Order of two Bloch levels at Γ in a body-centred tetragonal lattice with space group I4₁/amd

A particle in the infinite continuum has H = −∇² + V, with

V = −2 C₁
C₁ = cos x cos z − sin y sin z

The coordinates are the phases bᵢ·r of the conventional cell's reciprocal basis, so ∇² = ∂x² + ∂y² + 1.5∂z², with energies in units of ħ²b₁²/2m. Reciprocal vectors G = (h, j, l) have integer entries with h + j + l even, and |G|² = h² + j² + 1.5l².

At Bloch vector k = (0, 0, 0), sector A is even under (x, y, z) → (−x, y, z), and odd under (x, y + π, −z) and (−y + π/2, −x + 3π/2, z + π/2). Sector B is odd under (−x, y, z), (−y + π/2, −x + 3π/2, z + π/2) and (x, y + π, −z). Bound their lowest levels, E_A and E_B, and Δ = E_B − E_A.

Bounds are rounded outwards (lower ones down, upper ones up). Percentages, and bounds on Δ for this V, come from the printed numbers.

Term by term V ≥ −(2×2) = −4, and subdividing the cell proves V ≥ v = −2.83.

Sector A has symmetrized waves of kinetic energy 2, 2.5, 6, …, of which five are needed.

function | kinetic energy t | mean square
f₁ = cos x sin y | 2 | 1/4
f₂ = cos x sin z − sin y cos z | 2.5 | 1/2
f₃ = sin 2z | 6 | 1/2
f₄ = cos 2x sin y cos z + cos x cos 2y sin z | 6.5 | 1/4
f₅ = cos 2x sin 2z − cos 2y sin 2z | 10 | 1/2

C₁f₁ = −(1/2) f₂ + (1/2) f₄
Vf₁ = f₂ − f₄
C₁f₂ = −f₁ + (1/2) f₃ + (1/4) f₅
Vf₂ = 2 f₁ − f₃ − 0.5 f₅

So f₁ has energy θ = 2, and squared couplings (after normalization) w₂ = 1²×2 = 2 and w₄ = 1² = 1. Orthogonal to f₁ and f₂, H ≥ t + v ≥ 6 − 2.83 = 3.17. So E = 0.46 is a lower bound if the Schur complement of H − E on f₁ and f₂ is nonnegative. Each other function lowers that by at most the product of its couplings over t + v − E, which leaves 1/4 × [[a, b], [b, c]], with
a = 1.54 − 1/3.21 ≥ 1.228
c = 4.08 − 2/2.71 − 0.5/6.71 ≥ 3.267
b = 2
As a > 0 and ac ≥ b², E_A ≥ 0.46. From above, f₁ + u f₂ has energy (2 + 4 u + 5 u²)/(1 + 2 u²), and u = −0.59 gives E_A ≤ 0.82.

Sector B starts at t = 2, 6.5, 10, …, of which five are needed.

function | t | mean square
g₁ = sin x cos y | 2 | 1/4
g₂ = sin 2x cos y cos z − sin x sin 2y sin z | 6.5 | 1/4
g₃ = sin 3x cos y − sin x cos 3y | 10 | 1/2
g₄ = sin 2x sin 2y sin 2z | 14 | 1/8
g₅ = sin 3x cos y cos 2z + sin x cos 3y cos 2z | 16 | 1/4

C₁g₁ = (1/2) g₂
Vg₁ = −g₂
C₁g₂ = (1/2) g₁ + (1/4) g₃ − (1/2) g₄ + (1/4) g₅
Vg₂ = −g₁ − 0.5 g₃ + g₄ − 0.5 g₅

Here θ = 2, and w₂ = 1² = 1. Keeping g₁ and g₂, with E = 1.78 below 10 − 2.83:
a = 0.22
c = 4.72 − 0.5/5.39 − 0.5/9.39 − 0.25/11.39 ≥ 4.552
b = −1
As a > 0 and ac ≥ b², E_B ≥ 1.78. From above, g₁ + u g₂ has energy (2 − 2 u + 6.5 u²)/(1 + u²), and u = 0.21 gives E_B ≤ 1.788.

So far 0.96 ≤ Δ ≤ 1.328, which already puts A lower. Now let P project on a sector's n functions of least kinetic energy, listed above or not. Ritz's upper bound ignores the rest. Schur's lower bound keeps the couplings to them, but lowers V to −2.83 among them. Aronszajn's lowers W = V + 2.83 ≥ 0 to WP(PWP)⁻¹PW, and also bounds the second level, which Temple's inequality needs.

sector | n | Ritz (upper) | Schur | Aronszajn | Temple | (upper − best lower)/splitting | time
A | 1 | 2.00 | −1.04 | −0.45 | −17.53 | 210% | 4 ms
A | 3 | 0.74 | 0.53 | 0.56 | 0.44 | 15% | 4 ms
A | 7 | 0.6178 | 0.6145 | 0.6147 | 0.6049 | 0.27% | 3 ms
A | 16 | 0.6152054 | 0.6151959 | 0.6151962 | 0.6151254 | 0.00079% | 4 ms
B | 1 | 2.00 | 1.53 | 1.58 | 1.58 | 36% | 4 ms
B | 3 | 1.7852 | 1.7817 | 1.7818 | 1.7779 | 0.29% | 4 ms
B | 7 | 1.782495 | 1.782464 | 1.782465 | 1.782393 | 0.0026% | 3 ms
B | 16 | 1.78246929 | 1.78246926 | 1.78246926 | 1.78246913 | 2.6×10⁻⁶% | 4 ms

Hence 1.16726386 ≤ Δ ≤ 1.16727309, and A is lower. Among all the levels at this k (uncertified), E_A is band 2 and E_B is band 5.

First-order perturbation theory gives Δ = 0, missing the splitting. Second order gives 2 − 2/0.5 − 1/4.5 ≈ −2.2222 for A, which is provably too low, by about 243% of |Δ|. For B it gives 2 − 1/4.5 ≈ 1.7778, which is provably too low, by about 0.40% of |Δ|.

With λV in place of V, the two unrounded second-order sums predict Δ ≈ 4 λ².

λ | predicted | certified Δ
−1 | 4.00 | [1.16, 1.17]
0.25 | 0.250 | [0.183, 0.184]
0.5 | 1.00 | [0.499, 0.500]
1 | 4.00 | [1.16, 1.17]
2 | 16.0 | [2.41, 2.42]
4 | 64.0 | [4.48, 4.49]